The Jordan–Wigner solution of the XY model in a field on an open chain of four sites

Each site has a spin ½ with Pauli matrices X, Y, Z, and a string is a product of these. Enclose the lowest eigenvalue E₀ of
  (a) H = −X₁X₂ − 2X₂X₃ − X₃X₄ + Y₁Y₂ − Y₂Y₃ + Y₃Y₄ − Z₁ − 3Z₂ − 3Z₃ − Z₄
  (b) H = −2X₁X₂ + X₂X₃ − 2X₃X₄ − 2Y₁Y₂ − 3Y₂Y₃ − 2Y₃Y₄ − 2Z₁ − 3Z₂ − 3Z₃ − 2Z₄
  (c) H = 2X₁X₂ + X₂X₃ + 2X₃X₄ + Y₁Y₂ − 3Y₂Y₃ + Y₃Y₄ − 3Z₁ − 2Z₂ − 2Z₃ − 3Z₄
  (d) H = −X₁X₂ − 3X₂X₃ − X₃X₄ − 3Y₁Y₂ − 2Y₂Y₃ − 3Y₃Y₄ − Z₁ − Z₂ − Z₃ − Z₄

Bounds, including intermediate ones, are rounded outwards (lower ones down, upper ones up). Percentages come from the rounded numbers as printed.

(a) Let aⱼ = Z₁⋯Zⱼ₋₁Xⱼ and bⱼ = Z₁⋯Zⱼ₋₁Yⱼ, which all anticommute and square to 1. Then X₁X₂ = ia₂b₁, X₂X₃ = ia₃b₂, X₃X₄ = ia₄b₃, Y₁Y₂ = ia₁b₂, Y₂Y₃ = ia₂b₃, Y₃Y₄ = ia₃b₄, Z₁ = −ia₁b₁, Z₂ = −ia₂b₂, Z₃ = −ia₃b₃, Z₄ = −ia₄b₄. So H = Σ Mⱼₖ iaⱼbₖ. Rotating the a's and the b's separately makes M diagonal, so the levels are Σ ±ε over its singular values ε.

Here M = [[1, 1, 0, 0], [−1, 3, −1, 0], [0, −2, 3, 1], [0, 0, −1, 1]] and MMᵀ = [[2, 2, −2, 0], [2, 11, −9, 1], [−2, −9, 14, −2], [0, 1, −2, 2]], with characteristic polynomial x⁴ − 29x³ + 164x² − 316x + 196. Its roots x = ε² give
  1.16 < ε < 1.17, where it goes from about 0.36 to −0.13
  1.34 < ε < 1.35, where it goes from about −0.14 to 0.30
  1.89 < ε < 1.9, where it goes from about 0.85 to −2.0
  4.71 < ε < 4.72, where it goes from about −517 to 230
The lowest level is at least −1.17 − 1.35 − 1.9 − 4.72 = −9.14 and at most −9.100.

So −9.140 ≤ E₀ ≤ −9.100, and the gap 2ε to the next level is at least 2.32. The term-by-term bound, −15, is 64% deeper than this lower bound.

(b) Here M = [[2, −2, 0, 0], [−2, 3, −3, 0], [0, 1, 3, −2], [0, 0, −2, 2]] and MMᵀ = [[8, −10, −2, 0], [−10, 22, −6, 6], [−2, −6, 14, −10], [0, 6, −10, 8]], with characteristic polynomial x⁴ − 52x³ + 672x² − 1024x + 256. Its roots x = ε² give
  0.55 < ε < 0.56, where it goes from about 6.3 to −0.63
  1.18 < ε < 1.19, where it goes from about −3.6 to 9.9
  4.27 < ε < 4.28, where it goes from about 311 to −44
  5.65 < ε < 5.66, where it goes from about −765 to 732
The lowest level is at least −0.56 − 1.19 − 4.28 − 5.66 = −11.69 and at most −11.650.

So −11.690 ≤ E₀ ≤ −11.650, and the gap 2ε to the next level is at least 1.1. The term-by-term bound, −22, is 88% deeper than this lower bound.

(c) Here M = [[3, 1, 0, 0], [2, 2, −3, 0], [0, 1, 2, 1], [0, 0, 2, 3]] and MMᵀ = [[10, 8, 1, 0], [8, 17, −4, −6], [1, −4, 6, 7], [0, −6, 7, 13]], with characteristic polynomial x⁴ − 46x³ + 595x² − 2095x + 1849. Its roots x = ε² give
  1.15 < ε < 1.16, where it goes from about 16 to −1.5
  1.87 < ε < 1.88, where it goes from about −19 to 2.2
  3.84 < ε < 3.85, where it goes from about 122 to −11
  5.12 < ε < 5.13, where it goes from about −615 to 45
The lowest level is at least −1.16 − 1.88 − 3.85 − 5.13 = −12.02 and at most −11.980.

So −12.020 ≤ E₀ ≤ −11.980, and the gap 2ε to the next level is at least 2.3. The term-by-term bound, −20, is 66% deeper than this lower bound.

(d) Here M = [[1, −3, 0, 0], [−1, 1, −2, 0], [0, −3, 1, −3], [0, 0, −1, 1]] and MMᵀ = [[10, −4, 9, 0], [−4, 6, −5, 2], [9, −5, 19, −4], [0, 2, −4, 2]], with characteristic polynomial x⁴ − 37x³ + 292x² − 652x + 4. Its roots x = ε² give
  0.07 < ε < 0.08, where it goes from about 0.81 to −0.16
  2.07 < ε < 2.08, where it goes from about −2.3 to 2.8
  2.36 < ε < 2.37, where it goes from about 0.31 to −7.2
  5.2 < ε < 5.21, where it goes from about −1042 to 336
The lowest level is at least −0.08 − 2.08 − 2.37 − 5.21 = −9.74 and at most −9.700.

So −9.740 ≤ E₀ ≤ −9.700, and the gap 2ε to the next level is at least 0.14. The term-by-term bound, −17, is 75% deeper than this lower bound.